A quantum dot of 15 unit cubes in three layers

Layer 1:
· A ·
B C D
E F ·

Layer 2:
· G H
I J K
L M ·

Layer 3:
· · N
· · ·
O · ·

Layers are stacked along z, with x to the right and y up the page. Bound the lowest eigenvalue λ of the continuum −∇² in the union of A to O, with ψ = 0 on its surface. How is the kinetic energy shared between the directions?

Bounds, including the ranges in percent, are rounded outwards (lower ones down, upper ones up). Gaps and those ranges come from the printed bounds.

Enlarging the dot lowers λ, so the enclosing 3×3×3 box gives λ ≥ π²(1/9 + 1/9 + 1/9) ≥ 3.289. The ball of the same volume 15, with a radius just under 1.5300, lies lower too (Faber–Krahn), so λ ≥ π²/1.5300² ≥ 4.216. Along a wall-to-wall chord of length ℓ, the kinetic energy is at least π²/ℓ² per unit probability. Summed over the axis-parallel chords through a point, 1/ℓ² is 1/9 + 1/9 + 1/4 = 17/36 in C and J; 1/9 + 1/4 + 1/4 = 11/18 in B, E, F, G, I, K, L and M; 1/4 + 1/4 + 1/4 = 3/4 in H; 1/9 + 1/4 + 1 = 49/36 in A and D; 1/9 + 1 + 1 = 19/9 in O; 1/4 + 1 + 1 = 9/4 in N. So λ ≥ 17π²/36 ≥ 4.660.

A plane section, which costs at least its own lowest level (certified separately), can replace two of the chords. Each cube then pays for its section and for the chord normal to it.

normal | sections and their lower bounds | a cheapest cube | λ ≥
x | ACFGJM 3.56; BEILO 4.69; DHKN 8.58 | C: 3.56 + π²/9 | 4.65
y | BCDIJK 3.56; EFLMO 4.69; AGHN 8.58 | C: 3.56 + π²/9 | 4.65
z | GHIJKLM 3.68; ABCDEF 4.31; N, O 19.73 | L: 3.68 + π²/9 | 4.77

The inscribed 2×2×2 box BCEFIJLM gives λ ≤ 3π²/4 ≤ 7.403. A better trial state mixes the normalized ground states of four boxes, each extended by zero: u₁ on BCEFIJLM (2×2×2, level 7.403), u₂ on ACFGJM (1×3×2, level 13.44), u₃ on BCDIJK (3×1×2, level 13.44) and u₄ on GHJK (2×2×1, level 14.81). Where they overlap, (∫uᵢuⱼ, ∫∇uᵢ·∇uⱼ) is (0.486, 2.94) for u₁u₂ and u₁u₃; (0.0608, −0.150) for u₁u₄; (0.512, 2.40) for u₂u₃; (0.291, 1.77) for u₂u₄ and u₃u₄. These are rounded to the safe side, and ψ = 10u₁ + u₂ + u₃ + u₄ has ∫ψ² ≥ 125.844 and ∫|∇ψ|² ≤ 908.47, so λ ≤ 7.220.

Hersch's method gives each shared face its own number p, and adds p∫ψ² over that face to the energy on one side and −p∫ψ² on the other, which changes nothing in total. Each cube then separates into intervals with these Robin coefficients at their ends (∞ at walls), and λ is at least the lowest cube's level. The table gives each interval's two coefficients and its ground state, with rounded constants and coordinates measured within the cube, and adds up the exact levels, each rounded down.

cube | x ends: ground state | y | z | level ≥
A | (∞, ∞): sin(πx) | (−2.2, ∞): sinh(2.14(1−y)) | (∞, −0.7): sin(0.921z) | 9.86 − 4.58 + 0.84 = 6.12
B | (∞, −0.6): sin(1.05x) | (0.2, ∞): sin(1.69(1−y)) | (∞, −0.1): sin(1.50z) | 1.10 + 2.85 + 2.26 = 6.21
C | (0.6, 2.2): sin(1.41(1−x) + 0.57) | (0.6, 2.2): sin(1.41(1−y) + 0.57) | (∞, −0.1): sin(1.50z) | 1.97 + 1.97 + 2.26 = 6.20
D | (−2.2, ∞): sinh(2.14(1−x)) | (∞, ∞): sin(πy) | (∞, −0.7): sin(0.921z) | −4.58 + 9.86 + 0.84 = 6.12
E | (∞, −0.2): sin(1.43x) | (∞, −0.2): sin(1.43y) | (∞, −0.1): sin(1.50z) | 2.05 + 2.05 + 2.26 = 6.36
F | (0.2, ∞): sin(1.69(1−x)) | (∞, −0.6): sin(1.05y) | (∞, −0.1): sin(1.50z) | 2.85 + 1.10 + 2.26 = 6.21
G | (∞, 1): sin(2.03x) | (−1.5, ∞): sinh(1.29(1−y)) | (0.7, ∞): sin(1.92(1−z)) | 4.11 − 1.66 + 3.68 = 6.13
H | (−1, ∞): (1−x) | (−1, ∞): (1−y) | (∞, 3.6): sin(2.53z) | 6.39
I | (∞, −0.7): sin(0.921x) | (0.1, ∞): sin(1.63(1−y)) | (0.1, ∞): sin(1.63(1−z)) | 0.84 + 2.66 + 2.66 = 6.16
J | (0.7, 1.5): cos(1.33x − 0.48) | (0.7, 1.5): cos(1.33y − 0.48) | (0.1, ∞): sin(1.63(1−z)) | 1.76 + 1.76 + 2.66 = 6.18
K | (−1.5, ∞): sinh(1.29(1−x)) | (∞, 1): sin(2.03y) | (0.7, ∞): sin(1.92(1−z)) | −1.66 + 4.11 + 3.68 = 6.13
L | (∞, −0.1): sin(1.50x) | (∞, −0.1): sin(1.50y) | (0.1, 3.6): sin(1.30(1−z) + 0.35) | 2.26 + 2.26 + 1.69 = 6.21
M | (0.1, ∞): sin(1.63(1−x)) | (∞, −0.7): sin(0.921y) | (0.1, ∞): sin(1.63(1−z)) | 2.66 + 0.84 + 2.66 = 6.16
N | (∞, ∞): sin(πx) | (∞, ∞): sin(πy) | (−3.6, ∞): sinh(3.59(1−z)) | 9.86 + 9.86 − 12.93 = 6.79
O | (∞, ∞): sin(πx) | (∞, ∞): sin(πy) | (−3.6, ∞): sinh(3.59(1−z)) | 9.86 + 9.86 − 12.93 = 6.79

Hence λ ≥ 6.12, set by A and D, which beats the planes' 4.77. Subdividing tightens this. Each row below uses the optimal p on its grid for the lower bound, and Rayleigh–Ritz with piecewise triquadratic functions for the upper one. Graded parts grow as 1:3:5 from both ends.

parts per side | numbers p | functions | lower | upper | gap/upper | time
1 | 22 | 47 | 6.21 | 6.80 | 8.7% | 9 ms
2 equal | 268 | 631 | 6.39 | 6.72 | 4.9% | 40 ms
4 equal | 2512 | 6287 | 6.53 | 6.69 | 2.4% | 0.5 s
4 graded | 2512 | 6287 | 6.56 | 6.68 | 1.8% | 0.5 s
6 graded | 8892 | 22727 | 6.614 | 6.667 | 0.79% | 4.7 s

Let T be the ground state's kinetic energy along one axis. Multiplying that term by t is the same as dividing lengths along the axis by √t, and the new level is at most 6.667 + (t − 1)T.

axis | t | lower | upper | hence
x | 0.64 | 5.791 | 5.877 | T ≤ 2.44
x | 1.44 | 7.43 | 7.57 | T ≥ 1.73
y | 0.64 | 5.791 | 5.877 | T ≤ 2.44
y | 1.44 | 7.43 | 7.57 | T ≥ 1.73
z | 0.64 | 5.67 | 5.79 | T ≤ 2.77
z | 1.44 | 7.63 | 7.75 | T ≥ 2.18

With 6.614 ≤ λ ≤ 6.667, T is 25% to 37% of λ along x (the best trial state has 31.6%), 25% to 37% of λ along y (the best trial state has 31.6%) and 32% to 42% of λ along z (the best trial state has 36.8%).